Ising sawtooth chain, with J₁, J₂, J₃, J₄, J₅ and h

Each cell of an infinite sawtooth chain has spins a and b, each ±1. A prime marks a spin of the previous cell, and a double prime one of the cell before that. The energy is the sum over cells of w = J₁aa′ + J₂(ab + ab′) + J₃bb′ + J₄aa″ + J₅(ba′ + ab″) − h(a + b). Bound the least energy per cell, E₀, over all sequences, for (J₁, J₂, J₃, J₄, J₅, h) = (−1, 2, 2, 2, 1, 1), (6, 1, −2, 4, 4, 6) and (2, 3, 1, 3, −1, 8).

Write a cell (a, b) as U = ++, X = +−, Y = −+ or D = −−. A sequence is a walk v → v′ on 16 states, the last two cells, and w(x) is the cost of appending x. For any function u, u(v′) − u(v) telescopes, so E₀ ≥ min [w + u(v′) − u(v)] over all steps. Any cycle's mean cost is an upper bound, and the best u reaches the minimum mean cycle.

For (−1, 2, 2, 2, 1, 1), no step is cheaper than appending Y to UY, so E₀ ≥ −1 − 4 + 2 − 2 − 2 = −7. Let fₖ(v) = min [w + fₖ₋₁(v′)], with f₀ = 0, be the least cost of k steps from v.

v | w(U) | w(X) | w(Y) | w(D) | f₁ | f₂ | f₃ | f₄
UU | 7 | −1 | −3 | −3 | −3 | −10 | −13 | −18
UX | −1 | −1 | −3 | 5 | −3 | −8 | −11 | −16
UY | 7 | 3 | −7 | −3 | −7 | −10 | −15 | −18
UD | −1 | 3 | −7 | 5 | −7 | −10 | −15 | −18
XU | 5 | −3 | −1 | −1 | −3 | −8 | −11 | −16
XX | −3 | −3 | −1 | 7 | −3 | −6 | −11 | −14
XY | 5 | 1 | −5 | −1 | −5 | −8 | −13 | −16
XD | −3 | 1 | −5 | 7 | −5 | −10 | −13 | −18
YU | 3 | −5 | 1 | 1 | −5 | −8 | −13 | −16
YX | −5 | −5 | 1 | 9 | −5 | −8 | −13 | −16
YY | 3 | −1 | −3 | 1 | −3 | −6 | −11 | −14
YD | −5 | −1 | −3 | 9 | −5 | −12 | −15 | −20
DU | 1 | −7 | 3 | 3 | −7 | −10 | −15 | −18
DX | −7 | −7 | 3 | 11 | −7 | −10 | −15 | −18
DY | 1 | −3 | −1 | 3 | −3 | −8 | −11 | −16
DD | −7 | −3 | −1 | 11 | −7 | −14 | −17 | −22

Cutting the walk into free pieces of k steps gives E₀ ≥ min fₖ/k = −7, −7, −17/3, −11/2. Karp's algorithm finds the cycle (UXYD), which gives E₀ ≤ −4, leaving gaps of 20%, 20%, 11%, 10%. Gaps are relative to the full range of the energy per cell, from the minimum to the maximum mean cycle, 15. Take u = min [fₖ + 4k] over k = 0 to 4. Then no excess Δ = w + u(v′) − u(v) + 4 is negative:

v | u | Δ(U) | Δ(X) | Δ(Y) | Δ(D)
UU | −2 | 11 | 5 | 0 | 0
UX | 0 | 3 | 3 | 0 | 7
UY | −3 | 13 | 9 | 0 | 0
UD | −3 | 3 | 7 | 0 | 6
XU | 0 | 7 | 1 | 0 | 0
XX | 0 | 1 | 1 | 2 | 9
XY | −1 | 9 | 5 | 0 | 0
XD | −2 | 0 | 4 | 1 | 7
YU | −1 | 6 | 0 | 3 | 3
YX | −1 | 0 | 0 | 5 | 12
YY | 0 | 6 | 2 | 1 | 1
YD | −4 | 0 | 4 | 5 | 11
DU | −3 | 6 | 0 | 7 | 7
DX | −3 | 0 | 0 | 9 | 16
DY | 0 | 4 | 0 | 3 | 3
DD | −6 | 0 | 4 | 9 | 15

Δ vanishes along YD → DU → UX → XY → YD, which repeats (UXYD), so E₀ = −J₃ − J₄ = −4. The only other such cycle, (UDYX), shares no state with it, so there is no residual entropy. Now vary h ≥ 0 alone. As E₀ is concave, certificates at the crossings and limits (not shown) prove the whole table.

a ground state | E₀ | range
(UXYD) | −4 | 0 ≤ h ≤ 2
(UYYX) | (−6 − h)/2 | 2 ≤ h ≤ 4
(UX) | −1 − h | 4 ≤ h ≤ 10
(U) | 9 − 2h | h ≥ 10

For (6, 1, −2, 4, 4, 6), no step is cheaper than appending U to DY, so E₀ ≥ −6 + 2 − 2 − 4 − 8 − 12 = −30.

v | w(U) | w(X) | w(Y) | w(D) | f₁ | f₂ | f₃ | f₄ | f₅ | f₆
UU | 6 | 12 | −14 | −4 | −14 | −28 | −46 | −52 | −66 | −84
UX | 8 | 6 | −8 | −6 | −8 | −30 | −36 | −50 | −68 | −82
UY | −14 | 8 | −10 | 16 | −14 | −32 | −38 | −52 | −70 | −80
UD | −12 | 2 | −4 | 14 | −12 | −34 | −40 | −54 | −72 | −82
XU | −2 | 4 | −6 | 4 | −6 | −20 | −38 | −48 | −58 | −76
XX | 0 | −2 | 0 | 2 | −2 | −22 | −28 | −42 | −60 | −74
XY | −22 | 0 | −2 | 24 | −22 | −28 | −42 | −60 | −70 | −80
XD | −20 | −6 | 4 | 22 | −20 | −30 | −44 | −58 | −76 | −82
YU | −2 | 4 | −6 | 4 | −6 | −20 | −38 | −48 | −58 | −76
YX | 0 | −2 | 0 | 2 | −2 | −22 | −28 | −42 | −60 | −74
YY | −22 | 0 | −2 | 24 | −22 | −28 | −42 | −60 | −70 | −80
YD | −20 | −6 | 4 | 22 | −20 | −30 | −44 | −58 | −76 | −82
DU | −10 | −4 | 2 | 12 | −10 | −24 | −38 | −56 | −62 | −76
DX | −8 | −10 | 8 | 10 | −10 | −14 | −32 | −46 | −56 | −70
DY | −30 | −8 | 6 | 32 | −30 | −36 | −50 | −68 | −78 | −88
DD | −28 | −14 | 12 | 30 | −28 | −38 | −52 | −66 | −84 | −90

So E₀ ≥ min fₖ/k = −30, −19, −52/3, −17, −84/5, −15. Karp's algorithm finds the cycle (UYY), which gives E₀ ≤ −38/3, leaving gaps of 41%, 15%, 11%, 10%, 9.7%, 5.5%. Gaps are relative to the full range, 128/3. Take u = min [fₖ + (38/3)k] over k = 0 to 6. Then no excess Δ = w + u(v′) − u(v) + 38/3 is negative:

v | u | Δ(U) | Δ(X) | Δ(Y) | Δ(D)
UU | −8 | 56/3 | 80/3 | 0 | 8
UX | −6 | 80/3 | 74/3 | 4/3 | 0
UY | −20/3 | 16/3 | 82/3 | 0 | 68/3
UD | −26/3 | 4 | 70/3 | 0 | 44/3
XU | 0 | 8/3 | 32/3 | 0 | 8
XX | 0 | 38/3 | 32/3 | 10/3 | 2
XY | −28/3 | 0 | 22 | 32/3 | 100/3
XD | −38/3 | 0 | 58/3 | 12 | 80/3
YU | 0 | 8/3 | 32/3 | 0 | 8
YX | 0 | 38/3 | 32/3 | 10/3 | 2
YY | −28/3 | 0 | 22 | 32/3 | 100/3
YD | −38/3 | 0 | 58/3 | 12 | 80/3
DU | −16/3 | 0 | 8 | 40/3 | 64/3
DX | 0 | 14/3 | 8/3 | 34/3 | 10
DY | −52/3 | 0 | 22 | 80/3 | 148/3
DD | −62/3 | 0 | 58/3 | 28 | 128/3

Δ vanishes along YY → YU → UY → YY, which repeats (UYY), so E₀ = (3J₃ − J₁ − 2J₂ − J₄ − 2J₅ − 2h)/3 = −38/3. No other cycle ties. A cheapest fault, …(UYY) UUYY (UYY)…, pays 8/3 on YU → UU. Now vary h ≥ 0 alone.

a ground state | E₀ | range
(UXD) | −10 | 0 ≤ h ≤ 2
(UYY) | (−26 − 2h)/3 | 2 ≤ h ≤ 8
(UUYY) | −6 − h | 8 ≤ h ≤ 12
(UUY) | (−6 − 4h)/3 | 12 ≤ h ≤ 30
(U) | 18 − 2h | h ≥ 30

For (2, 3, 1, 3, −1, 8), no step is cheaper than appending U to YD, so E₀ ≥ −2 − 1 − 3 − 16 = −22.

v | w(U) | w(X) | w(Y) | w(D) | f₁ | f₂ | f₃ | f₄
UU | −6 | 4 | −10 | 12 | −10 | −18 | −32 | −44
UX | −14 | 0 | −6 | 20 | −14 | −26 | −34 | −48
UY | −8 | −2 | −4 | 14 | −8 | −22 | −34 | −44
UD | −16 | −6 | 0 | 22 | −16 | −26 | −36 | −44
XU | −4 | 6 | −12 | 10 | −12 | −20 | −34 | −46
XX | −12 | 2 | −8 | 18 | −12 | −24 | −32 | −46
XY | −6 | 0 | −6 | 12 | −6 | −20 | −34 | −46
XD | −14 | −4 | −2 | 20 | −14 | −24 | −34 | −42
YU | −12 | −2 | −4 | 18 | −12 | −22 | −30 | −44
YX | −20 | −6 | 0 | 26 | −20 | −32 | −40 | −54
YY | −14 | −8 | 2 | 20 | −14 | −28 | −40 | −48
YD | −22 | −12 | 6 | 28 | −22 | −32 | −42 | −50
DU | −10 | 0 | −6 | 16 | −10 | −20 | −28 | −42
DX | −18 | −4 | −2 | 24 | −18 | −30 | −38 | −52
DY | −12 | −6 | 0 | 18 | −12 | −26 | −38 | −46
DD | −20 | −10 | 4 | 26 | −20 | −30 | −40 | −48

So E₀ ≥ min fₖ/k = −22, −16, −14, −27/2. Karp's algorithm finds the cycle (UYX), which gives E₀ ≤ −34/3, leaving gaps of 29%, 13%, 7.1%, 5.8%. Gaps are relative to the full range, 112/3. Take u = min [fₖ + (34/3)k] over k = 0 to 4. Then no excess Δ = w + u(v′) − u(v) + 34/3 is negative:

v | u | Δ(U) | Δ(X) | Δ(Y) | Δ(D)
UU | 0 | 16/3 | 12 | 4/3 | 56/3
UX | −10/3 | 0 | 40/3 | 8 | 32
UY | 0 | 8/3 | 0 | 4/3 | 44/3
UD | −14/3 | 0 | 8/3 | 12 | 88/3
XU | −2/3 | 8 | 44/3 | 0 | 52/3
XX | −4/3 | 0 | 40/3 | 4 | 28
XY | −2/3 | 16/3 | 8/3 | 0 | 40/3
XD | −8/3 | 0 | 8/3 | 8 | 76/3
YU | −2/3 | 0 | 20/3 | 8 | 76/3
YX | −28/3 | 0 | 40/3 | 20 | 44
YY | −6 | 8/3 | 0 | 40/3 | 80/3
YD | −32/3 | 0 | 8/3 | 24 | 124/3
DU | 0 | 4/3 | 8 | 16/3 | 68/3
DX | −22/3 | 0 | 40/3 | 16 | 40
DY | −4 | 8/3 | 0 | 28/3 | 68/3
DD | −26/3 | 0 | 8/3 | 20 | 112/3

Δ vanishes along YX → XU → UY → YX, which repeats (UYX), so E₀ = (6J₅ − J₁ − 2J₂ − J₃ − J₄ − 2h)/3 = −34/3. No other cycle ties. A cheapest fault, …(UYX) UYYX (UYX)…, pays 4/3 on UY → YY. Now vary J₅ alone.

a ground state | E₀ | range
(UYX) | (6J₅ − 28)/3 | J₅ ≤ −2/3
(UYYX) | J₅ − 10 | −2/3 ≤ J₅ ≤ 0
(UUYY) | −10 | 0 ≤ J₅ ≤ 3
(UYY) | (−24 − 2J₅)/3 | 3 ≤ J₅ ≤ 6
(X) | −2J₅ | J₅ ≥ 6